Two-sided Dirac bounds for a muon bound to a hollow Th nucleus

In the continuum in three dimensions (ħ = c = 1, unit mass), the radial Dirac equations are G′ + κG/r = (1 + E − V)F and F′ − κF/r = (1 − E + V)G, with V = −0.657/3.1 for r < 3.1 and −0.657/r beyond. This models a fixed nucleus with Z = 90, with rounded parameters and no other forces, and mc² is taken as 105.7 MeV. Bound the lowest level above −1 for κ = −1 (1s1/2), κ = −2 (2p3/2) and κ = 1 (2p1/2). Errors are relative to the binding energy 1 − E.

Bounds are rounded outwards (lower ones down, upper ones up). Errors come from the printed numbers.

Eliminating F shows that Q = ∫[(G′ + κG/r)²/(1 + E − V) + (1 − E + V)G²] dr vanishes on an eigenfunction. Its denominator is positive for E > −1, as V ≤ 0. Completing the square with any guess y(r) for −F/G gives Q ≥ ∫(1 + y²)(L − E)G² dr, where L = V + (1 − y² + y′ − 2κy/r)/(1 + y²). So E ≥ inf L. Since Q falls as E rises, any G with Q < 0 at a trial energy under 1 puts a level below it (Talman's minimax). Averages are taken in G². From a simple start, and with coefficients from convex optimization, each step adds the term that does best and can be rounded and proved in interval arithmetic, with near ties going to the shorter formula. A few of the others, picked by rank, are compared with it, using unrounded and uncertified optima. The tables give L at a few radii, the lower bound's error, and the time to round and prove it. Errors are measured from the middle of a validated node count's interval.

Take κ = −1 (1s1/2). As V ≥ −0.657/r, E ≥ √(1 − 0.657²) ≥ 0.753 (126%).
1. With y = 0.16, L = V + (0.9744 + 0.32/r)/1.0256 ≥ 0.838, tightest at r ≈ 3.1.
2. Adding r e^(−r) removes 78% of the error. That gain would be 76% as large with r/(1 + r²) and 18% with e^(−r). With y = 0.214 − 0.44r e^(−r), y′ + 2y/r = 0.428/r + 0.44(r − 3)e^(−r) and L ≥ 0.879, tightest at r ≈ 3.1 and 5.8.
A node count gives 0.890617 < E < 0.890618.
step | L(0.9) | L(2.3) | L(4.1) | L(6.6) | L(10) | error | time
1 | 1.085 | 0.874 | 0.866 | 0.898 | 0.916 | 48% | 10 ms
2 | 0.882 | 0.916 | 0.883 | 0.880 | 0.888 | 11% | 0.1 s
G = r e^(−0.3r) has ⟨V⟩ ≈ −0.148260 and ⟨0.3²/(1.8959 − V)⟩ ≈ 0.044059, whose sum is below −0.1041, so E ≤ 0.8959 (4.8%). G = r e^(−0.548√(r² + 36)) has ⟨V⟩ ≈ −0.1584166 and ⟨(0.548r/√(36 + r²))²/(1.8908 − V)⟩ ≈ 0.0492158, whose sum is below −0.1092, so E ≤ 0.8908 (0.17%). The Schrödinger equation gives about 0.891195, rest mass included, which these bounds exclude even without the node count.

Take κ = −2 (2p3/2). As V ≥ −0.657/r, E ≥ √(1 − (0.657/2)²) ≥ 0.9445 (6.9%).
1. With y = 0.169, L = V + (0.971439 + 0.676/r)/1.028561 ≥ 0.9444, tightest at r = ∞.
2. Adding r e^(−r) removes 14% of the error. That gain would be 94% as large with e^(−r). With y = 0.1674 − 0.2r e^(−r), y′ + 4y/r = 0.6696/r + (0.2r − 1)e^(−r) and L ≥ 0.9449, tightest at r ≈ 3.1 and 11.
A node count gives 0.9480938 < E < 0.9480939.
step | L(2) | L(4.6) | L(7.5) | L(12) | L(20) | error | time
1 | 1.0611 | 0.9445 | 0.9445 | 0.9445 | 0.9445 | 7.1% | 8 ms
2 | 1.0131 | 0.9496 | 0.9455 | 0.9450 | 0.9452 | 6.2% | 80 ms
G = r² e^(−0.3r) has ⟨V⟩ ≈ −0.0955371 and ⟨0.3²/(1.94852 − V)⟩ ≈ 0.0440503, whose sum is below −0.05148, so E ≤ 0.94852 (0.82%). G = r² e^(−0.337√(r² + 9)) has ⟨V⟩ ≈ −0.09778044 and ⟨(0.337r/√(9 + r²))²/(1.948141 − V)⟩ ≈ 0.04592058, whose sum is below −0.051859, so E ≤ 0.948141 (0.091%).

Take κ = 1 (2p1/2).
1. With y = −39/(28r) + 0.164, y′ − 2y/r = 117/(28r²) − 0.328/r and L ≥ 0.9417, tightest at r ≈ 0, 3.1 and 8.4.
2. Adding r/√(4 + r²) removes 25% of the error. That gain would be 87% as large with e^(−r). With y = −1/r − 0.7 + 0.834r/√(4 + r²), y′ − 2y/r = 3/r² + 1.4/r − 1.668(2 + r²)/(4 + r²)^(3/2) and L ≥ 0.9428, tightest at r ≈ 3.1 and 8.5.
3. Adding r/(25 + r²) removes 36% of the error. That gain would be 80% as large with r e^(−0.2r). The term 1/r drops out. With y = −2.149 + 2.313r/√(4 + r²) − 1.247r/(25 + r²), y′ − 2y/r = 4.298/r − 4.626(2 + r²)/(4 + r²)^(3/2) + 1.247(25 + 3r²)/(25 + r²)² and L ≥ 0.944, tightest at r ≈ 1.2, 3.1, 6.9 and 21.
A node count gives 0.9461289 < E < 0.9461290.
step | L(2) | L(4.3) | L(7.2) | L(11) | L(20) | error | time
1 | 1.0325 | 0.9433 | 0.9420 | 0.9422 | 0.9436 | 8.2% | 60 ms
2 | 0.9796 | 0.9492 | 0.9433 | 0.9438 | 0.9494 | 6.2% | 0.1 s
3 | 0.9782 | 0.9467 | 0.9441 | 0.9444 | 0.9441 | 4.0% | 0.2 s
G = r² e^(−0.31r) has ⟨V⟩ ≈ −0.0984155 and ⟨(3/r − 0.31)²/(1.94668 − V)⟩ ≈ 0.0450876, whose sum is below −0.05332, so E ≤ 0.94668 (1.0%). G = r² e^(−0.34√(r² + 6.25)) has ⟨V⟩ ≈ −0.10047986 and ⟨(3/r − 0.34r/√(6.25 + r²))²/(1.946208 − V)⟩ ≈ 0.04668747, whose sum is below −0.053792, so E ≤ 0.946208 (0.15%).

Without the node counts, the best bounds above put E(−2) − E(−1) between 5.7 and 7.4 MeV, and E(1) − E(−2) between −0.44 and 0.14 MeV, which leaves the sign of this spin–orbit splitting open.